Inner projections for two charged anyons with statistics parameter 2/3 in a trap

Two anyons in a plane gain the phase exp(iπα), α = 2/3, on exchange, and their wavefunction vanishes at contact. They have H = ½(p₁² + p₂² + r₁² + r₂²) + V in oscillator units, with V = 0.8/r at distance r. E is the lowest level with relative angular momentum −2 + α and an unexcited centre of mass.

Bounds are rounded outwards (lower ones down, upper ones up). Gaps come from the printed numbers.

Write the state as f(r) times the free r^(4/3) exp(−r²/4). On f, H = 10/3 + K + V, and means ⟨…⟩ have the weight r^(11/3) exp(−r²/2). Here Krᵏ = k rᵏ − k(k + 8/3) rᵏ⁻², so Kr = −(11/3)/r + r and Kr² = −28/3 + 2r². Its levels are 0, 2, 4, … ⟨Krᵏ⟩ = 0 and ⟨r⟩ = μ = √2 Γ(17/6)/Γ(7/3) ≈ 2.048363 give ⟨r⁻¹⟩ = (3/11)μ, ⟨r²⟩ = 14/3, ⟨r³⟩ = (17/3)μ, ⟨r⁴⟩ = 280/9 and ⟨r⁵⟩ = (391/9)μ.

Schwarz's inequality gives V ≥ |g⟩⟨g|/⟨g²/V⟩ for any g. Choosing g = (K − ε)f makes this weaker repulsion solvable: it lifts as many of K's levels above ε as the quadratic form G = ⟨fg⟩ + ⟨g²/V⟩ has negative directions. Try f = 1 + (12/55)r, with Kf = −(4/5)/r + (12/55)r and 1/V = r/0.8:
⟨f²⟩ = ⟨1 + (24/55)r + (144/3025)r²⟩ = 1 + (24/55)μ + 672/3025 = 3697/3025 + (24/55)μ
⟨f Kf⟩ = ⟨−(4/5)/r − 48/275 + (12/55)r + (144/3025)r²⟩ = −(12/55)μ − 48/275 + (12/55)μ + 672/3025 = 144/3025
⟨rf²⟩ = ⟨r + (24/55)r² + (144/3025)r³⟩ = μ + 112/55 + (816/3025)μ = 112/55 + (3841/3025)μ
⟨rf Kf⟩ = ⟨−4/5 − (48/275)r + (12/55)r² + (144/3025)r³⟩ = −4/5 − (48/275)μ + 56/55 + (816/3025)μ = 12/55 + (288/3025)μ
⟨r(Kf)²⟩ = ⟨(16/25)/r − (96/275)r + (144/3025)r³⟩ = (48/275)μ − (96/275)μ + (816/3025)μ = (288/3025)μ.
So G ≈ 0.29138 − 3.1490ε + 5.7966ε², negative from 0.118 to 0.425. Hence E − 10/3 ≥ 0.424. This f has the exact cusp, so (K + V)f = 48/275 + (12/55)r, with mean 0.43555 and variance 0.00341. Temple's bound with the free level 2 is 0.433.

At ε = 0.433, one level must be lifted:
f = 1 + 0.19r − 0.0097r²
g ≈ −0.696667/r − 0.342467 + 0.10773r − 0.0151999r² (used unrounded)
⟨fg⟩ ≈ ⟨−0.69667/r − 0.47483 + 0.049419r + 0.0085907r² − 0.003933r³ + 0.00014744r⁴⟩ ≈ −0.76377
⟨g²/V⟩ ≈ ⟨0.60668/r + 0.59646 − 0.041025r − 0.065762r² + 0.027521r³ − 0.0040937r⁴ + 0.0002888r⁵⟩ ≈ 0.76224.
G ≈ −0.00153 < 0, so E − 10/3 ≥ 0.433. Bazley's projection on 1, 2, 4, 8 and 16 of K's eigenfunctions gives 0.390, 0.419, 0.4293, 0.4325 and 0.43350.

Building f from the first n of 1, r, r², …, with Rayleigh–Ritz in the same, encloses E − 10/3. Gaps are relative to V's shift of this level, about 0.434.
n | lower | upper | gap | time
2 | 0.4329 | 0.4341 | 0.28% | 8 ms
3 | 0.433846 | 0.433895 | 0.011% | 10 ms
4 | 0.4338883 | 0.4338912 | 0.00067% | 10 ms
6 | 0.433891000 | 0.433891016 | 3.7×10⁻⁶% | 20 ms
So 3.767224333 ≤ E ≤ 3.767224350.